Raising a lower bound with batches of operators: 8 electrons in 7 orbitals of NiF₃⁻

NiF₃⁻, trigonal planar at the metal. It lies in the xz plane. We keep 8 electrons in 7 localized ROHF/def2-SVP orbitals of the triplet, and freeze the other 48. Filled in the mean field: 1 = d(Ni), 2 = px(F2), 3 = p(F4). Half filled: 4 = d′(Ni), 5 = dxz(Ni). Empty: 6 = s(Ni), 7 = outer d(Ni). Outer orbitals lie beyond the valence shells.

Let a_p and b_p remove an up and a down electron from orbital p, and E_pq = a_p†a_q + b_p†b_q. Then H = Σ h_pq E_pq + ½ Σ (pq|rs) (E_pq E_rs − δ_qr E_ps) is defined by these rounded integrals, with h_pq = h_qp and (pq|rs) = (qp|rs) = (rs|pq). Any others are set to zero. That can drop small repulsion integrals. With that and the rounding, this H is only a model of the active space. Energies are in millihartree.
h11 = −4294, h22 = −2709, h33 = −2709, h44 = −4459, h55 = −4455, h66 = −2115, h77 = −1826, h14 = −3, h15 = −5, h16 = −297, h17 = 699, h23 = −13, h24 = −4, h25 = −164, h26 = 12, h27 = 5, h34 = −141, h35 = −85, h36 = 12, h37 = 5, h45 = 3, h46 = −16, h47 = −2, h56 = −29, h57 = −3, h67 = 308
(11|11) = 983, (11|22) = 286, (11|33) = 286, (11|44) = 914, (11|55) = 914, (11|66) = 366, (11|77) = 664, (22|22) = 846, (22|33) = 173, (22|44) = 300, (22|55) = 300, (22|66) = 274, (22|77) = 273, (33|33) = 846, (33|44) = 300, (33|55) = 300, (33|66) = 274, (33|77) = 273, (44|44) = 1026, (44|55) = 982, (44|66) = 363, (44|77) = 615, (55|55) = 1026, (55|66) = 363, (55|77) = 615, (66|66) = 275, (66|77) = 330, (77|77) = 536
(14|14) = 44, (15|15) = 44, (16|16) = 20, (17|17) = 141, (25|25) = 11, (26|26) = 6, (34|34) = 9, (36|36) = 6, (45|45) = 22, (46|46) = 6, (47|47) = 12, (56|56) = 6, (57|57) = 12, (67|67) = 26
(11|16) = 96, (11|17) = −233, (11|25) = 48, (11|34) = 42, (11|35) = 24, (11|67) = −97, (22|16) = 7, (22|17) = −8, (22|25) = −57, (22|34) = 8, (22|35) = 7, (22|36) = −6, (22|46) = 17, (33|16) = 7, (33|17) = −8, (33|25) = 11, (33|26) = −6, (33|34) = −49, (33|35) = −28, (33|46) = −9, (33|56) = 15, (44|16) = 89, (44|17) = −226, (44|25) = 52, (44|34) = 48, (44|35) = 26, (44|67) = −67, (55|16) = 89, (55|17) = −226, (55|25) = 55, (55|34) = 45, (55|35) = 27, (55|67) = −67, (66|16) = 13, (66|17) = −20, (66|25) = 8, (66|34) = 7, (66|67) = −19, (77|16) = 42, (77|17) = −90, (77|25) = 28, (77|34) = 24, (77|35) = 14, (77|67) = −72
(14|46) = 6, (14|47) = −17, (15|56) = 6, (15|57) = −17, (16|17) = −47, (16|25) = 6, (16|67) = −6, (17|25) = −14, (17|34) = −12, (17|35) = −7, (17|67) = 19

E₀ is the lowest energy of this finite-basis H for 8 electrons with total spin 1. ⟨H⟩ is linear in the moments γ_pq = ⟨E_pq⟩ and Γ(pq|rs) = ⟨E_pq E_rs⟩ − δ_qr γ_ps, the spin-free one- and two-electron reduced density matrices (RDMs). As H is real, we can take the state to be real, with γ_pq = γ_qp and Γ(pq|rs) = Γ(rs|pq) = Γ(qp|sr). Minimizing ⟨H⟩ over all values of the moments that meet a chosen set of necessary conditions is a semidefinite program, and gives a lower bound (the variational 2-RDM method, or bootstrap).

Our operators are the excitations E_pq, the triplet excitations M_pq = √6 b_p†a_q, the singlet pairs S_pq = b_q a_p + b_p a_q, the triplet pairs T_pq = √6 a_q a_p, the hole pairs S† and T†, and c_p = √2 a_p and c†. The square roots only clear fractions. Averaging a state over all directions of its spin leaves γ and Γ unchanged, so we always do so, for trial states too. Then γ and Γ determine the averages of our operators' products.

The N-representability conditions that we impose are:
- Sum rules, two for the number of electrons and one for the total spin: Σ γ_pp = 8, Σ_r Γ(pq|rr) = 7γ_pq and Σ Γ(pq|qp) = −20.
- Box bounds: 0 ≤ γ_pp ≤ 2, 0 ≤ Γ(pp|qq) ≤ 4, and any other γ is within ±1 and Γ within ±2.
- ⟨A†A⟩ ≥ 0 for each single operator A above.
- The square O†O has ⟨O†O⟩ ≥ 0 for every real combination O of the operators in a chosen basis, so that their moment matrix ⟨A†B⟩ is positive semidefinite. It has a block for each type of operator, and the constant 1 counts as type E. Complete blocks give the P (S, T), Q (S†, T†) and G (E, M) conditions.

This H is small enough to diagonalize, so we do that first. To make a trial state, we take the main kets of the exact lowest state, and optimize and round their amplitudes. This trial state, which we don't normalize, gives an upper bound. In its kets, pq creates the singlet pair a_p†b_q† + a_q†b_p†, pp creates a_p†b_p†, and a lone p creates a_p†.
ψ = 200|11 22 33 4 5⟩ + 110|22 33 55 1 4⟩ − 39|22 33 44 1 5⟩ − 9|22 33 77 4 5⟩ − 7|22 33 56 1 4⟩ + 5|22 33 67 4 5⟩ + 4|22 33 57 1 4⟩ − 4|22 33 66 4 5⟩ − 3|22 33 45 1 6⟩ − 3|22 33 55 4 6⟩ + 2|11 22 33 4 7⟩ − 2|14 22 33 5 7⟩ − 2|16 33 55 2 4⟩ + 2|22 33 55 4 7⟩ − |17 22 44 3 5⟩ + |17 33 55 2 4⟩
Its energy is U ≈ −15789.388. The orbitals hold 1.74, 2.00, 2.00, 1.03, 1.22, 0.00 and 0.00 electrons, each rounded separately. By the gap we mean U minus the lower bound, and by a gain or loss a rise or fall of the lower bound. We also solve with complete blocks beforehand, and use that bound and E₀ to judge our progress and decide when to stop.

We start with these operators in the basis:
Complete blocks: S, S†, T, T†
The bound is then −16378.

For a large molecule, one solve for each operator is too slow, so here we add batches of up to 8. A candidate is an operator or small group that would give its block a negative eigenvalue at the minimizer, and its square is that of the lowest eigenvector. In each round we shortlist up to 80 candidates, by cheap estimates that use ψ. Choices are made before rounding, and ties or very near ties are broken arbitrarily. Gains, losses and computed bounds follow from the rounded gaps, so a very small gain or loss shows as zero. Moments, matrix entries, weights and other diagnostics are each rounded from unrounded values, so they can disagree in the last digits, or show as zero when small. Numbers are computed in floating point unless they are called proved. Proved bounds are rounded outwards, and the windows between them come from the printed numbers. By the minimizer we mean the optimal moments, taken near their analytic centre if they aren't unique.

If a square averages to −v at the minimizer, forcing it up to zero should raise the bound by about kv²/2, where k is its stiffness. A new operator often gains more than that, since it allows other squares too. One extra solve gives the stiffness of every square: 1/k = gᵀ(∇²Φ)⁻¹g, where g is the gradient of that average with respect to the independent moments, and Φ = −μ Σ log det is the interior-point solver's barrier, summed over the blocks and scalar inequalities, at the central path's point with μ = gap/200.

Candidates can overlap, if they push the minimizer the same way. With C_ij = g_iᵀ(∇²Φ)⁻¹g_j, the overlap of two is C_ij/√(C_ii C_jj), and a batch's joint estimate is the maximum of w·v − wᵀCw/2 over weights w ≥ 0. We fill batches in several ways: by violation per operator, by estimate per operator, by whatever adds most to the joint estimate per operator, and by estimate within each of the two most promising blocks, if that gives a full batch that is new. To offset the factors √6, we divide the violations in blocks M, T and T† by 3 before comparing them. We then solve again for each batch and keep the best. The gains of single candidates and pairs are shown only for comparison, and the pairs are mostly those with the lowest and highest overlaps.

The dual solution is a certificate: it writes ⟨H⟩ as the bound plus nonnegative terms, such as weighted squares. A term's slack is its value in ψ, so the slacks add up to the gap and show where the bound, or ψ, falls short. In a tight certificate, an operator's square can therefore have a large weight only if the operator nearly annihilates ψ. A certificate's split into squares isn't unique, so squares that we quote in different places can come from different splits.

Round 1. The gap is 589.
Terms with most slack, taking at most one from each block: the square of T45† + 0.53 T14† − 0.19 T15† + 0.17 T47† + … with weight 87 has 239; the square of T57 + 0.51 T15 + 0.49 T47 + 0.25 T14 + … with weight 58 has 58.
The candidates in any of the batches:
add | lowest eigenvector of the enlarged matrix | eigenvalue −v | eigenvector's square in ψ | k | kv²/2 | gain
E17, E44, E55, E66 | 0.6 E66 + 0.5 E17 − 0.5 E44 − 0.3 E55 | −1.4 | 0.86 | 270 | 265 | 141
E17, E44, E66 | 0.6 E66 − 0.6 E44 + 0.5 E17 | −1.1 | 0.40 | 200 | 121 | 75
E25, E35, E65 | 0.7 E25 − 0.6 E65 − 0.4 E35 | −0.64 | 0.41 | 23 | 5 | 1
E46, E56 | 0.7 E46 + 0.7 E56 | −0.42 | 0.003 | 20 | 2 | 0
M24, M34, M35 | 0.7 M35 + 0.6 M34 + 0.4 M24 | −1.0 | <0.01 | 14 | 7 | 1
M41, M47 | M47 + 0.3 M41 | −0.27 | 0.25 | 180 | 7 | 13
M51, M57 | M57 + 0.3 M51 | −0.26 | 0.20 | 180 | 6 | 13
Some pairs of them:
one | other | overlap | gain from both
E17, E44, E55, E66 | M41, M47 | 0.12 | 141
E17, E44, E55, E66 | M51, M57 | 0.12 | 141
M24, M34, M35 | M41, M47 | −0.02 | 14
M41, M47 | M51, M57 | −0.23 | 30
The batches:
filled by | candidates | sum of estimates | joint estimate | gain
most violated | E17, E44, E66; E25, E35, E65; E46, E56 | 128 | 130 | 84
highest estimates | E17, E44, E55, E66; M41, M47; M51, M57 | 278 | 276 | 142
best joint estimate | E17, E44, E55, E66; M24, M34, M35 | 272 | 281 | 141
We keep E17, E44, E55, E66, M41, M47, M51 and M57.

Round 2. The gap is 447.
Slack in each block or other part of the certificate, leaving out any that rounds to zero: single operators 1, E 81, M 5, S 51, S† 27, T 30, T† 252.
The candidates in any of the batches:
add | eigenvector | −v | in ψ | k | kv²/2 | gain
1 | 0.5 E17 − 0.4 E55 − 0.4 E44 + 0.6 + … | −0.30 | 0.081 | 6700 | 302 | 163
E11 | 0.6 E17 + 0.5 E66 − 0.4 E44 + 0.3 E11 + … | −0.11 | 0.19 | 640 | 4 | 10
E16 | 0.6 E66 + 0.5 E17 − 0.5 E16 − 0.3 E55 + … | −0.33 | 0.42 | 400 | 22 | 28
E16, E22, E33, E71 | 0.5 E55 + 0.5 E44 − 0.4 E17 − 0.3 E33 + … | −1.4 | 0.17 | 660 | 647 | 300
E22 | 0.5 E22 + 0.5 E17 − 0.4 E55 − 0.4 E44 + … | −0.82 | 0.044 | 610 | 205 | 186
E33 | 0.5 E33 + 0.5 E17 − 0.4 E44 − 0.4 E55 + … | −0.82 | 0.044 | 630 | 212 | 185
E43 | 0.7 E17 + 0.5 E66 − 0.4 E43 − 0.3 E55 + … | −0.11 | 0.46 | 250 | 2 | 4
E46, E56 | 0.7 E56 + 0.7 E46 − 0.1 E66 + 0.08 E55 + … | −0.62 | 0.013 | 25 | 5 | 1
E52 | 0.7 E17 + 0.4 E66 − 0.4 E52 − 0.2 E44 + … | −0.087 | 0.37 | 290 | 1 | 3
E61 | 0.7 E17 + 0.5 E66 − 0.3 E55 − 0.3 E61 + … | −0.13 | 0.52 | 1800 | 15 | 20
E67 | 0.8 E17 + 0.4 E66 − 0.2 E55 − 0.2 E67 + … | −0.0073 | 0.28 | 1500 | <1 | 0
E71 | 0.8 E17 + 0.4 E66 + 0.3 E71 − 0.3 E55 + … | −0.12 | 0.43 | 1700 | 12 | 21
E77 | 0.7 E17 + 0.5 E77 + 0.4 E66 − 0.2 E55 + … | −0.078 | 0.28 | 1800 | 5 | 12
M16, M66 | 0.7 M16 + 0.7 M66 + 0.2 M57 + 0.1 M51 + … | −1.2 | 0.04 | 18 | 13 | 9
M21, M27 | 0.8 M27 − 0.6 M21 − 0.2 M57 − 0.05 M47 + … | −0.26 | 0.003 | 51 | 2 | 2
M31, M37 | 0.8 M37 − 0.6 M31 − 0.2 M47 − 0.1 M57 + … | −0.31 | 0.005 | 52 | 2 | 4
M36 | 0.7 M47 + 0.6 M57 − 0.2 M36 + 0.1 M41 + … | −0.044 | 0.057 | 190 | <1 | 1
M46 | 0.8 M57 + 0.5 M46 − 0.4 M47 + 0.2 M51 + … | −0.051 | 0.17 | 45 | <1 | 0
Some pairs of them:
one | other | overlap | gain from both
1 | E11 | 0.83 | 375
1 | E16, E22, E33, E71 | 0.60 | 396
E22 | M46 | 0.00 | 186
M21, M27 | M31, M37 | −0.35 | 14
The batches:
filled by | candidates | sum of estimates | joint estimate | gain
most violated | E33; E22; E16; E46, E56; 1; M16, M66 | 759 | 617 | 384
highest estimates | 1; E33; E22; E16; E61; E71; M16, M66 | 781 | 640 | 400
best joint estimate | 1; E16, E22, E33, E71; E67; E43; E52 | 952 | 713 | 417
block E only | 1; E33; E22; E16; E61; E71; E77; E11 | 777 | 668 | 414
block M only | M16, M66; M31, M37; M21, M27; M36; M46 | 17 | 26 | 36
We keep the constant, E16, E22, E33, E43, E52, E67 and E71.

Round 3. The gap is 29.80.
Slack by part: single operators 0.8, E 7.8, M 0.5, S 8.0, S† 5.4, T 3.2, T† 4.1.
The candidates in any of the batches:
add | eigenvector | −v | in ψ | k | kv²/2 | gain
E11 | 0.5 E17 − 0.4 E11 − 0.4 E44 + 0.4 E33 + … | −0.034 | 0.0077 | 3200 | 1.8 | 7.90
E23 | 0.7 E17 + 0.6 E23 + 0.2 E55 − 0.3 + … | −0.0041 | 0.011 | 2300 | 0.02 | 0.25
E24 | 0.7 E24 − 0.4 E55 + 0.4 E66 + 0.3 E33 + … | −0.056 | 0.038 | 120 | 0.19 | 0.34
E25 | 0.7 E25 − 0.5 E66 + 0.3 E44 + 0.2 E55 + … | −0.11 | 0.026 | 550 | 3.3 | 4.42
E34 | 0.7 E34 − 0.5 E66 + 0.4 E55 − 0.2 E22 + … | −0.12 | 0.041 | 620 | 4.5 | 5.27
E35 | 0.8 E35 − 0.4 E66 + 0.3 E44 − 0.2 E17 + … | −0.11 | 0.025 | 430 | 2.6 | 3.39
E53 | 0.9 E17 + 0.3 E66 − 0.2 E53 − 0.2 + … | −0.026 | 0.044 | 640 | 0.22 | 2.16
E54 | 0.5 E66 − 0.5 E55 + 0.4 E67 − 0.4 E54 + … | −0.023 | 0.077 | 320 | 0.08 | 0.55
E56 | 0.8 E56 − 0.4 E44 − 0.4 E16 − 0.2 E17 + … | −0.049 | 0.026 | 41 | 0.05 | 0.11
E57 | 0.8 E57 − 0.4 E44 − 0.3 E55 + 0.2 E66 + … | −0.024 | 0.016 | 140 | 0.04 | 0.10
E64 | 0.6 E17 − 0.4 E22 − 0.4 E67 − 0.023 E64 + … | −0.00055 | 0.023 | 5500 | <0.01 | 0.03
E77 | 0.5 E77 + 0.3 E22 + 0.3 E66 − 0.6 + … | −0.012 | 0.013 | 11000 | 0.79 | 7.90
M11 | 0.9 M57 + 0.4 M47 + 0.1 M11 + 0.03 M51 + … | −0.0069 | 0.0076 | 980 | 0.02 | 0.10
M17, M61 | M17 − 0.2 M57 + 0.08 M61 + 0.08 M47 + … | −0.041 | 0.033 | 960 | 0.81 | 1.05
M17, M71 | M17 − 0.1 M57 − 0.09 M71 + 0.09 M47 + … | −0.048 | 0.024 | 1300 | 1.5 | 2.04
M21 | 0.9 M57 + 0.4 M21 + 0.3 M47 + 0.03 M51 + … | −0.0063 | 0.0079 | 1300 | 0.03 | 0.13
M26, M36, M56 | 0.7 M56 + 0.5 M26 + 0.4 M36 − 0.2 M57 + … | −0.14 | 0.006 | 98 | 1.0 | 1.74
M31 | 0.6 M31 + 0.6 M47 + 0.4 M57 + 0.05 M41 + … | −0.025 | 0.0093 | 530 | 0.17 | 0.35
Some pairs of them:
one | other | overlap | gain from both
E11 | E64 | −0.19 | 7.90
E11 | E77 | 0.75 | 7.90
E54 | M17, M61 | 0.04 | 1.58
E56 | E57 | 0.52 | 0.17
The batches:
filled by | candidates | sum of estimates | joint estimate | gain
most violated | E34; E25; E35; E24; E56; E11; E53; E57 | 12.70 | 9.0 | 17.92
highest estimates | E34; E25; E35; E11; E77; M17, M71; E53 | 14.71 | 9.2 | 17.69
best joint estimate | E34; E25; E35; E11; E64; E23; M17, M61 | 13.03 | 9.5 | 16.99
block E only | E34; E25; E35; E11; E77; E53; E24; E54 | 13.48 | 9.0 | 17.37
block M only | M17, M71; M26, M36, M56; M31; M21; M11 | 2.72 | 2.7 | 6.08
We keep E11, E24, E25, E34, E35, E53, E56 and E57. The sum E11 + E55 counts the electrons in d(Ni) and dxz(Ni) together, and that number fluctuates much less than its parts: its variance is 0.040 in ψ, against 0.20 for E11 alone. The new certificate has E11 in the square of E17 − 0.77 E44 − 0.76 E55 − 0.71 E11 + 1.31 + …, with weight 169.

Round 4. The gap is 11.88.
The candidates in any of the batches:
add | eigenvector | −v | in ψ | k | kv²/2 | gain
E14 | 0.7 E16 + 0.5 E14 − 0.4 E17 + 0.1 E56 + … | −0.036 | 0.0094 | 36 | 0.02 | 0.13
E15 | 0.7 E17 − 0.4 E15 + 0.4 E57 − 0.2 E34 + … | −0.011 | 0.014 | 490 | 0.03 | 0.13
E21 | 0.7 E21 − 0.5 E24 + 0.2 E56 + 0.2 E34 + … | −0.0048 | 0.0026 | 1800 | 0.02 | 0.09
E41 | 0.9 E56 + 0.3 E44 − 0.3 E41 − 0.2 E11 + … | −0.048 | 0.027 | 16 | 0.02 | 0.13
E45 | 0.8 E16 + 0.5 E45 − 0.1 E44 + 0.09 E11 + … | −0.086 | 0.060 | 4.8 | 0.02 | 0.02
E46 | 0.8 E46 − 0.3 E57 − 0.2 E11 + 0.2 E55 + … | −0.040 | 0.034 | 45 | 0.04 | 0.30
E47 | 0.7 E47 + 0.5 E57 − 0.3 E55 + 0.3 E66 + … | −0.012 | 0.020 | 710 | 0.05 | 0.15
E51 | 0.6 E56 − 0.5 E57 − 0.3 E55 + 0.2 E51 + … | −0.013 | 0.0017 | 710 | 0.06 | 0.37
E54 | 0.7 E16 + 0.4 E56 − 0.4 E17 − 0.3 E54 + … | −0.016 | 0.011 | 21 | <0.01 | 0.01
E61 | 0.7 E17 − 0.6 E25 − 0.3 E16 − 0.1 E61 + … | −0.016 | 0.013 | 4300 | 0.55 | 2.68
M14 | 0.8 M47 − 0.6 M57 + 0.05 M14 + … | −0.00021 | 0.0088 | 2500 | <0.01 | 0.00
M17, M61, M71 | M17 + 0.2 M57 + 0.2 M47 − 0.07 M71 + … | −0.031 | 0.016 | 3100 | 1.5 | 3.31
M26 | 0.7 M57 − 0.6 M26 − 0.3 M47 + 0.05 M51 + … | −0.0075 | 0.0071 | 1100 | 0.03 | 0.03
M46 | 0.8 M47 − 0.4 M57 + 0.3 M46 + … | −0.0019 | 0.0041 | 3400 | 0.01 | 0.01
M56 | 0.8 M57 + 0.5 M56 − 0.3 M47 − 0.03 M41 + … | −0.0022 | 0.0052 | 1500 | <0.01 | 0.00
M67, M77 | 0.7 M67 − 0.7 M77 − 0.04 M57 − 0.03 M47 + … | −0.027 | 0.0037 | 7300 | 2.7 | 3.33
Some pairs of them:
one | other | overlap | gain from both
E14 | E46 | 0.86 | 0.36
E41 | E45 | 0.96 | 0.20
E54 | M26 | 0.07 | 0.05
M14 | M17, M61, M71 | −0.18 | 3.53
The batches:
filled by | candidates | sum of estimates | joint estimate | gain
most violated | E45; E41; E46; E14; E61; E54; E51; E47 | 0.76 | 0.69 | 4.08
highest estimates | M67, M77; E61; M17, M61, M71; E51; E47 | 4.86 | 3.3 | 5.38
best joint estimate | M67, M77; E61; M17, M61, M71; M14; E51 | 4.81 | 3.4 | 5.43
block M only | M67, M77; M17, M61, M71; M26; M46; M56 | 4.24 | 3.0 | 4.17
block E only | E61; E51; E47; E46; E15; E14; E21; E41 | 0.79 | 0.75 | 4.58
We keep E51, E61, M14, M17, M61, M67, M71 and M77.

Round 5. The gap is 6.45.
Terms with most slack: the square of E17 − 0.4 E55 + 0.39 E22 − 0.39 E44 + … with weight 296 has 1.1; the square of S14† − 0.38 S15† − 0.09 S47† + 0.09 S26† + … with weight 69 has 0.8; the square of S47 + 0.45 S77 − 0.35 S67 + 0.17 S17 + … with weight 68 has 0.5.
The candidates in any of the batches:
add | eigenvector | −v | in ψ | k | kv²/2 | gain
E15 | 0.7 E17 − 0.5 E15 + 0.3 E57 − 0.2 E16 + … | −0.013 | 0.010 | 420 | 0.04 | 0.21
E21 | 0.7 E21 − 0.4 E57 + 0.4 E56 − 0.2 E24 + … | −0.0060 | 0.0039 | 4600 | 0.08 | 0.26
E26 | 0.8 E26 − 0.4 E56 + 0.4 E57 − 0.2 E24 + … | −0.0093 | 0.0080 | 430 | 0.02 | 0.09
E27 | 0.7 E27 − 0.3 E24 − 0.3 E57 − 0.3 E16 + … | −0.0045 | 0.0034 | 650 | 0.01 | 0.03
E31 | 0.7 E31 + 0.5 E17 − 0.4 E16 − 0.1 E25 + … | −0.0020 | 0.0037 | 4500 | 0.01 | 0.03
E41, E45 | 0.6 E45 + 0.5 E16 + 0.3 E56 − 0.3 E17 + … | −0.055 | 0.0087 | 5.0 | 0.01 | 0.17
E46 | 0.8 E46 + 0.4 E56 − 0.2 E16 + 0.2 E55 + … | −0.021 | 0.0080 | 61 | 0.01 | 0.15
E47 | 0.8 E47 + 0.3 E22 − 0.3 E55 − 0.3 E56 + … | −0.0060 | 0.0032 | 660 | 0.01 | 0.05
E54 | 0.5 E55 − 0.4 E56 − 0.4 E17 + 0.4 E54 + … | −0.0083 | 0.0047 | 150 | 0.01 | 0.05
E74 | 0.8 E34 + 0.5 E24 + 0.2 E67 − 0.04 E74 + … | −0.0013 | 0.0022 | 6800 | 0.01 | 0.02
M11 | 0.6 M57 + 0.6 M17 + 0.4 M47 + 0.09 M11 + … | −0.0026 | 0.0022 | 6000 | 0.02 | 0.09
M15 | M17 + 0.2 M47 − 0.1 M77 − 0.08 M15 + … | −0.0042 | 0.0049 | 7700 | 0.07 | 0.24
M26 | 0.7 M57 − 0.6 M26 + 0.3 M77 − 0.2 M67 + … | −0.0041 | 0.0046 | 1500 | 0.01 | 0.02
M44 | 0.9 M17 + 0.3 M57 + 0.2 M47 + 0.06 M44 + … | −0.0077 | 0.0076 | 12000 | 0.36 | 0.67
M55 | 0.9 M17 + 0.3 M47 + 0.2 M57 + 0.05 M55 + … | −0.0074 | 0.0052 | 14000 | 0.38 | 0.64
M65 | 0.6 M77 − 0.6 M17 − 0.4 M67 + 0.014 M65 + … | −0.00058 | 0.0028 | 160000 | 0.03 | 0.06
M75 | 0.8 M77 − 0.5 M67 + 0.3 M57 − 0.021 M75 + … | −0.0013 | 0.0019 | 48000 | 0.04 | 0.10
M76 | 0.9 M77 + 0.4 M76 + 0.2 M57 + 0.2 M17 + … | −0.0023 | 0.0014 | 4800 | 0.01 | 0.05
Some pairs of them:
one | other | overlap | gain from both
E15 | M11 | 0.42 | 0.24
E41, E45 | M15 | −0.01 | 0.38
E46 | E54 | 0.75 | 0.17
E47 | M44 | −0.25 | 0.84
The batches:
filled by | candidates | sum of estimates | joint estimate | gain
most violated | E41, E45; E46; E15; E26; E54; E47; E21 | 0.18 | 0.13 | 1.56
highest estimates | M55; M44; E21; M15; M75; E15; M65; M11 | 1.02 | 0.78 | 1.82
best joint estimate | M55; M44; E47; E21; E15; M65; M75; E31 | 0.95 | 0.87 | 1.98
block M only | M55; M44; M15; M75; M65; M11; M76; M26 | 0.92 | 0.66 | 1.52
block E only | E21; E15; E26; E46; E47; E31; E27; E74 | 0.19 | 0.14 | 0.79
We keep E15, E21, E31, E47, M44, M55, M65 and M75.

Round 6. The gap is 4.47.
Terms with most slack: the square of E17 + 0.46 E22 − 0.44 E55 − 0.43 E44 + … with weight 268 has 0.9; the square of M17 − 0.33 M77 + 0.14 M67 + 0.14 M57 + … with weight 210 has 0.6; the square of S14† − 0.27 S11† − 0.23 S15† + 0.18 S37† + … with weight 64 has 0.5.
The candidates in any of the batches:
add | eigenvector | −v | in ψ | k | kv²/2 | gain
E14 | 0.6 E16 + 0.5 E15 + 0.5 E14 − 0.3 E17 + … | −0.018 | 0.0045 | 110 | 0.02 | 0.08
E27 | 0.7 E27 + 0.4 E57 − 0.3 E56 − 0.2 E25 + … | −0.0057 | 0.0011 | 400 | 0.01 | 0.02
E36 | 0.7 E36 − 0.6 E47 − 0.2 E57 + 0.2 E56 + … | −0.0054 | 0.0027 | 1500 | 0.02 | 0.06
E37 | 0.8 E37 − 0.4 E16 + 0.2 E44 − 0.2 E22 + … | −0.0047 | 0.0032 | 500 | 0.01 | 0.01
E41 | 0.8 E57 − 0.5 E47 − 0.3 E56 + 0.2 E41 + … | −0.019 | 0.018 | 69 | 0.01 | 0.19
E41, E45 | 0.5 E17 − 0.5 E45 + 0.4 E57 + 0.4 E41 + … | −0.068 | 0.0013 | 10 | 0.02 | 0.26
E42 | 0.8 E47 + 0.3 E22 − 0.3 E31 + 0.04 E42 + … | −0.0014 | 0.0033 | 6100 | 0.01 | 0.02
E45 | 0.9 E17 − 0.3 E16 − 0.3 E45 + 0.2 E47 + … | −0.025 | 0.022 | 22 | 0.01 | 0.05
E46 | 0.9 E46 + 0.3 E56 − 0.3 E16 + 0.1 E17 + … | −0.011 | 0.0053 | 210 | 0.01 | 0.13
E54 | 0.5 E16 − 0.5 E54 − 0.4 E17 + 0.3 E51 + … | −0.023 | 0.0028 | 36 | 0.01 | 0.07
M12 | 0.9 M17 + 0.4 M47 + 0.2 M57 + 0.025 M12 + … | −0.00063 | 0.0033 | 21000 | <0.01 | 0.01
M13 | M17 + 0.2 M57 − 0.2 M77 + 0.03 M13 + … | −0.00064 | 0.0031 | 23000 | <0.01 | 0.02
M25 | 0.7 M25 − 0.6 M77 + 0.4 M67 + 0.2 M17 + … | −0.0070 | 0.0018 | 600 | 0.01 | 0.03
M34 | 0.7 M34 − 0.4 M77 + 0.4 M67 + 0.3 M17 + … | −0.0038 | 0.0019 | 820 | 0.01 | 0.01
M36 | 0.7 M47 − 0.5 M36 + 0.4 M17 − 0.2 M67 + … | −0.0025 | 0.0036 | 2100 | 0.01 | 0.01
M45 | M17 + 0.3 M47 − 0.06 M77 − 0.05 M45 + … | −0.0039 | 0.0072 | 1700 | 0.01 | 0.02
M46 | 0.8 M46 − 0.4 M77 + 0.3 M47 + 0.1 M67 + … | −0.0022 | 0.0021 | 1800 | <0.01 | 0.01
M76 | 0.6 M77 + 0.5 M76 + 0.5 M17 − 0.3 M47 + … | −0.0013 | 0.0028 | 2500 | <0.01 | 0.01
Some pairs of them:
one | other | overlap | gain from both
E36 | E37 | −0.02 | 0.08
E41 | E45 | 0.96 | 0.26
E41 | M45 | 0.84 | 0.20
M34 | M36 | −0.37 | 0.03
The batches:
filled by | candidates | sum of estimates | joint estimate | gain
most violated | E41, E45; E54; E14; E46; E27; E36; E37 | 0.10 | 0.08 | 0.97
highest estimates | E36; E14; M25; M45; E41; E46; E54; E45 | 0.10 | 0.08 | 0.96
best joint estimate | E36; M36; E14; M25; M45; E54; E41, E45 | 0.10 | 0.11 | 0.59
block E only | E36; E14; E41; E46; E54; E45; E27; E42 | 0.10 | 0.07 | 0.97
block M only | M25; M45; M36; M34; M13; M12; M46; M76 | 0.04 | 0.06 | 0.18
We keep E14, E27, E36, E41, E42, E45, E46 and E54.

With 48 operators added, the bound is −15792.89 and the gap is 3.50. We stop here, because little is left to gain in this way.

To judge what completing one block would gain, we can add up kv²/2 over the negative eigenvectors that it would have at the last minimizer:
block | lowest eigenvalue | Σ kv²/2 | gain
E | −0.010 | 0.02 | 0.22
M | −0.010 | 0.06 | 0.29
Completing every block, which gives all of P, Q and G, would leave a gap of 3.08. Adding the T1 and T2 conditions as well, ⟨O†O + OO†⟩ ≥ 0 for every cubic O, would leave 0.766.

The sum-of-squares certificate for the conditions that we chose, rounded to rational numbers and verified in exact arithmetic, proves E₀ ≥ −15792.89. These are some of its main squares:
weight | operator | slack
418 | E17 + 0.24 E22 + 0.23 E33 − 0.21 E55 + … | 0.59
232 | S17 − 0.36 S77 − 0.19 S16 + 0.18 S57 + … | 0.11
194 | M17 − 0.36 M77 + 0.18 M57 + 0.17 M67 + … | 0.43
68 | S11† − 0.23 S37† − 0.2 S27† + 0.16 S55† + … | 0.27
66 | E22 − 0.62 E55 − 0.61 E44 − 0.84 + … | 0.25
55 | S67 − 0.79 S77 − 0.38 S66 + 0.18 S57 + … | 0.14
Since E17 takes an electron from the nearly empty outer d(Ni), it nearly annihilates ψ, and its square averages to only 0.0042 there.
Since S17 takes an electron from the nearly empty outer d(Ni), it nearly annihilates ψ, and its square averages to only 0.0003 there.

With the trial state, we have proved −15792.89 ≤ E₀ ≤ −15789.38, a window of 3.51. Our earlier diagonalization gave E₀ ≈ −15789.81, so the lower bound is off by 3.08 and the upper by 0.43.